The Al–P π bond order in AlP from energy bounds alone

AlP has a bond of 2.08 Å, with z pointing from Al to P. Ĥ is the Coulomb Hamiltonian of 8 electrons (20 more are frozen) in 8 orbitals: 7σ² 8σ² 3π⁴ of Hartree–Fock (RHF) in cc-pVTZ, and the 4 virtual combinations closest to the STO-3G space. Its rounded integrals define a finite-basis problem, not the continuum one. Energies are in mEh, with totals counted from E(RHF) = −582.550 Eh. The Fock levels are 7σ −734 (80% on P), 8σ −396 (66% on Al), 3π −296 (79% on P), 9σ 19 (51% on Al), 4π 244 (79% on Al) and 10σ 554 (63% on Al). Percentages are uncertified weights of orbitals on atoms and, below, of vectors in excitations i → a of the RHF determinant (only the largest are listed).

ψ is the lowest of 492 ¹A₁ states (in C₂v), and A is the Al–P π bond order, ½(u†v + v†u) summed over spin, for their atomic p_x orbitals u and v. Operators are projected on these states. Atomic orbitals are the valence STO-3G functions, projected on the active orbitals and Löwdin-orthogonalized. Enclose ⟨A⟩ in ψ from the concavity of the lowest energy of Ĥ + λA, using a sharp floor under the second level and these trial states, found anew at each λ in fixed orbitals: Ritz vectors in the Hartree–Fock determinant's Krylov spaces. Bounds are rounded outwards. Widths are taken from the printed bounds; other table entries, intermediate steps and diagnostics use unrounded values.

As exceptions, the worked example's bounds on ⟨A⟩, its δ, each λ* and ratios quoted in the text come from the printed numbers. The Ritz bound U is rounded up, and Temple's L down.

The RHF value is 0.813. A's spectrum lies between A₋ = −1 and A₊ = 1. With ψ as a trial state, the lowest ¹A₁ level of Ĥ + λ(A − 0.81) obeys E₀(λ) ≤ E₀(0) + λ(⟨A⟩ − 0.81). So ⟨A⟩ is enclosed by a Ritz bound U ≥ E₀(0) and Temple's L = E − σ²/(β − E) ≤ E₀(±λ), where E and σ are a trial state's mean energy and spread. β is the second level (at λ = 0, 92% 3π² → 9σ²) rounded down, and is proved by an untimed Cholesky factorization after lifting the lowest state. λ is in mEh.

Krylov 6 (6 functions) has U = −74.9. At λ = 100, L = −78.85 − 37.783²/(15 + 78.85) ≈ −94.1, so ⟨A⟩ ≥ 0.81 + (−94.1 + 74.9)/100 ≈ 0.61. At λ = −200, L = −87.36 − 41.182²/(98 + 87.36) ≈ −96.6, so ⟨A⟩ ≤ 0.81 + (−74.9 + 96.6)/200 ≈ 0.92.
λ | E | σ | β | L | ⟨A⟩
−1000 | −205.3 | 45.3 | 2 | −215.2 | ≤ 0.96
−500 | −124.9 | 49.0 | 72 | −137.2 | ≤ 0.94
−200 | −87.4 | 41.2 | 98 | −96.6 | ≤ 0.92
−100 | −79.0 | 43.0 | 100 | −89.3 | ≤ 0.96
−50 | −76.2 | 42.6 | 98 | −86.7 | ≤ 1.05
0 | −74.9 | 40.4 | 88 | −85.0 | –
20 | −74.9 | 39.2 | 77 | −85.1 | ≥ 0.30
50 | −75.6 | 37.6 | 55 | −86.5 | ≥ 0.57
100 | −78.9 | 37.8 | 15 | −94.1 | ≥ 0.61
200 | −96.9 | 61.9 | −65 | −216.8 | ≥ 0.10
500 | −368.9 | 274 | −312 | −1689.2 | ≥ −2.42

Summed over excited states, the uncertified curvature −E₀″(0) is χ = 2×0.109²/218 (64% 8σ → 9σ) + 2×0.208²/266 (83% 3π → 4π) + 2×0.105²/449 (26% 7σ → 9σ) + 2×0.133²/694 (44% 3π² → 4π²) + … ≈ 0.000754. If the uncertainty δ = U − L(0) = 10.1 and χ stayed constant, ±λ would give a width of 2δ/λ + χλ, which is least, 0.25, at λ* = √(20.2/0.000754) ≈ 160. Of the actual 0.31, rounding aside, about 60% comes from the errors of L, 34% from curvature and the rest from the error of U. Upper bounds E cannot replace L: doing so at λ = ±2 would claim [0.81753, 0.81910], and miss the true 0.81982.

For each trial space, trying round λ in a range set by λ*, the excitation gap and A's spread, and with the width in units of 0.00657, the distance from RHF's 0.81325 to the uncertified true 0.81982:
trial | dimension | ms each | δ | λ* | best λ tried | lower | upper | width
RHF | 1 | <0.1 | 760 | 1400 | 50, −500 | A₋ | A₊ | 300
Krylov 2 | 2 | 1 | 130 | 590 | 100, −1000 | A₋ | A₊ | 300
Krylov 4 | 4 | 2 | 24 | 250 | 100, −500 | 0.33 | 0.97 | 97
Krylov 6 | 6 | 2 | 10 | 160 | 100, −200 | 0.61 | 0.92 | 47
Krylov 8 | 8 | 2 | 1.5 | 63 | ±50 | 0.76 | 0.87 | 17
Krylov 12 | 12 | 3 | 0.11 | 17 | ±20 | 0.806 | 0.833 | 4.1
Krylov 16 | 16 | 4 | 0.0039 | 3.2 | ±5 | 0.8171 | 0.8225 | 0.82

From Krylov 6 to Krylov 16, δ shrinks 2600-fold and the width 57-fold. The RHF value, 0.81325, is first excluded by Krylov 16, and that proves that correlation in this space raises ⟨A⟩ by 0.0038 to 0.0093. Of the uncertified shift, 0.0066, changes of occupation (chiefly 7σ −0.012, 8σ −0.121, 3π −0.078, 9σ +0.114 and 4π +0.085) supply −0.0331. The other 0.0397 is off-diagonal, A_pq times the density matrix, with its largest term from 3π–4π (2×0.291×0.0681 ≈ 0.040).

Varying Al–P, with new orbitals but λ kept near its best value above, Krylov 16 gives:
Al–P | RHF value | β − U | δ | λ | lower | upper
1.80 Å | 0.8858 | 235 | 0.00034 | ±2 | 0.8695 | 0.8709
2.08 Å | 0.8133 | 164 | 0.0039 | ±5 | 0.8171 | 0.8225
2.40 Å | 0.7053 | 106 | 0.0090 | ±5 | 0.734 | 0.745
2.80 Å | 0.5932 | 88 | 0.063 | ±10 | 0.611 | 0.646
3.30 Å | 0.5069 | 109 | 0.020 | ±5 | 0.523 | 0.546

So ⟨A⟩ falls at each step from 1.80 Å to 3.30 Å.